The spinless Salpeter equation for two quarks of mass 5 GeV in a Coulomb, logarithmic and linear potential

In the continuum in three dimensions (ħ = c = 1, r in GeV⁻¹), H = 2√(p² + 25) + V(r), with V = −0.25/r + 0.4 ln r + 0.1r. Bound the lowest level E for ℓ = 0, 1 and 2. Gaps are relative to the kinetic energy, without the rest mass.

Bounds are rounded outwards (lower ones down, upper ones up). Gaps and other percentages come from the printed numbers.

Two local substitutes for the root give lower bounds. One is Herbst's inequality, which in the sector ℓ is |p| ≥ C/r with C = 2Γ(ℓ/2 + 1)²/Γ(ℓ/2 + ½)². It's applied after √(p² + 25) ≥ s|p| + 5√(1 − s²) for any s in [0, 1]. The other uses that the square root is operator monotone: for any φ(r), 25 + p² ≥ M = 25 + φ′ + (2ℓ + 2)φ/r − φ², so H ≥ V + 2√M if M ≥ 0. From above, the root lies below each tangent (25 + p² + μ²)/(2μ), which gives a Schrödinger operator, and Ritz's method can take it exactly in momentum space. All bounds are proved in interval arithmetic. Brackets show the gap to the best bound on the other side.

For ℓ = 0, where the kinetic energy is about 0.463 (uncertified):
- With C = 2/π and s = 0.33, V + 0.66C/r ≥ 0.0986, with its minimum at r ≈ 0.39, and the mass adds about 9.4398, so E ≥ 9.538 (114%).
- φ = 0.5/r gives M = 0.25/r² + 25 and E ≥ 9.239 (179%), tightest at r ≈ 0.26.
- φ = 0.17/r + 2.16r/(0.5 + r) gives M = 0.1411/r² + 25 + 5.7456/(0.5 + r) − 2.16r/(0.5 + r)² − 4.6656r²/(0.5 + r)² and E ≥ 10.034 (7.4%), tightest at r ≈ 0.23 and 1.1.
- φ = 0.09/r + 2.2r/(0.5 + r) + 2r e^(−5r) gives M = 0.0819/r² + 25 + 6.204/(0.5 + r) − 2.2r/(0.5 + r)² − 4.84r²/(0.5 + r)² + 5.64e^(−5r) − 10r e^(−5r) − 8.8r²e^(−5r)/(0.5 + r) − 4r²e^(−10r) and E ≥ 10.051 (3.7%), tightest at r ≈ 0.87.
- The best φ solves a Klein–Gordon problem: a validated node count shows 25 + p² ≥ max(10.0657 − V, 0)²/4, so E ≥ 10.0657 (0.51%).
- The nonrelativistic tangent μ = 5 adds 10 to the level of p²/5 + V, at most 0.09102, so E ≤ 10.0911 (5.5%).
- The tangent μ = 5.22 adds about 10.00927 to the level of p²/5.22 + V, at most 0.07248, so E ≤ 10.0818 (3.5%).
- The radial function e^(−1.6r) has ⟨V⟩ ≈ −0.40240 and ⟨p²⟩ = 2.56, so Jensen's inequality would put its kinetic term below 10.49953. Its momentum density, ∝ p²/(p² + 2.56)⁴, gives about 10.47601, so E ≤ 10.0737 (1.7%).
- Polynomials of 4, 6 and 8 terms times e^(−3r) give E ≤ 10.068217, 10.068081 and 10.068058 (1 s).
So 10.0657 ≤ E ≤ 10.068058, a gap of 0.51%. The last Ritz step gained 0.98% of that.

For ℓ = 1, where the kinetic energy is about 0.383 (uncertified):
- With C = π/2 and s = 0.27, V + 0.54C/r ≥ 0.691, with its minimum at r ≈ 1.2, and the mass adds about 9.6286, so E ≥ 10.319 (63%).
- φ = 1.5/r gives M = 2.25/r² + 25 and E ≥ 10.285 (72%), tightest at r ≈ 1.1.
- φ = 0.26/r + 2.726r/(2 + r) gives M = 0.7124/r² + 25 + 12.21248/(2 + r) − 2.726r/(2 + r)² − 7.431076r²/(2 + r)² and E ≥ 10.5557 (1.5%), tightest at r ≈ 0.93 and 2.4.
- φ = 0.09/r + 2.8158r/(2 + r) + 0.786r e^(−2r) gives M = 0.2619/r² + 25 + 13.572156/(2 + r) − 2.8158r/(2 + r)² − 7.92872964r²/(2 + r)² + 3.78852e^(−2r) − 1.572r e^(−2r) − 4.4264376r²e^(−2r)/(2 + r) − 0.617796r²e^(−4r) and E ≥ 10.56053 (0.21%), tightest at r ≈ 1.3 and 2.5.
- The best φ gives E ≥ 10.56119 (0.036%).
- The nonrelativistic tangent μ = 5 adds 10 to the level of p²/5 + V, at most 0.572571, so E ≤ 10.57258 (3.0%).
- The tangent μ = 5.19 adds about 10.006956 to the level of p²/5.19 + V, at most 0.558709, so E ≤ 10.56567 (1.2%).
- The radial function r e^(−1.4r) has ⟨V⟩ ≈ 0.194171 and ⟨p²⟩ = 1.96, so Jensen's inequality would put its kinetic term below 10.384604. Its momentum density, ∝ p⁴/(p² + 1.96)⁶, gives about 10.377034, so E ≤ 10.57121 (2.6%).
- Polynomials of 4, 6 and 8 terms times r e^(−3r) give E ≤ 10.5630741, 10.5613296 and 10.5613292 (1.2 s).
So 10.56119 ≤ E ≤ 10.5613292, a gap of 0.036%. The last Ritz step gained 0.29% of that.

For ℓ = 2, where the kinetic energy is about 0.388 (uncertified):
- With C = 8/π and s = 0.27, V + 0.54C/r ≥ 1.0388, with its minimum at r ≈ 1.9, and the mass adds about 9.6286, so E ≥ 10.667 (45%).
- φ = 2.5/r gives M = 6.25/r² + 25 and E ≥ 10.654 (48%), tightest at r ≈ 1.8.
- φ = 0.12/r + 2.47r/(2 + r) gives M = 0.5856/r² + 25 + 16.6972/(2 + r) − 2.47r/(2 + r)² − 6.1009r²/(2 + r)² and E ≥ 10.8346 (1.4%), tightest at r ≈ 2.6.
- φ = 0.085/r + 4.1r/(2 + r) − 1.1342r/√(4 + r²) gives M = 0.417775/r² + 25 − 7.746586/√(4 + r²) + 28.003/(2 + r) − 1.28640964r²/(4 + r²) + 9.30044r²/((2 + r)√(4 + r²)) − 4.1r/(2 + r)² − 16.81r²/(2 + r)² + 1.1342r²/(4 + r²)^(3/2) and E ≥ 10.83945 (0.15%), tightest at r ≈ 1.5 and 3.0.
- The best φ gives E ≥ 10.839966 (0.014%).
- The nonrelativistic tangent μ = 5 adds 10 to the level of p²/5 + V, at most 0.8500922, so E ≤ 10.850093 (2.6%).
- The tangent μ = 5.19 adds about 10.0069557 to the level of p²/5.19 + V, at most 0.8359602, so E ≤ 10.842916 (0.76%).
- The radial function r² e^(−1.4r) has ⟨V⟩ ≈ 0.4705993 and ⟨p²⟩ = 1.96, so Jensen's inequality would put its kinetic term below 10.3846040. Its momentum density, ∝ p⁶/(p² + 1.96)⁸, gives about 10.3796598, so E ≤ 10.850260 (2.7%).
- Polynomials of 4, 6 and 8 terms times r² e^(−2r) give E ≤ 10.84006225, 10.84002246 and 10.84002219 (1.1 s).
So 10.839966 ≤ E ≤ 10.84002219, a gap of 0.014%. The last Ritz step gained 0.48% of that.

The step from ℓ = 0 to ℓ = 1 is therefore between 0.4931 and 0.4957 GeV.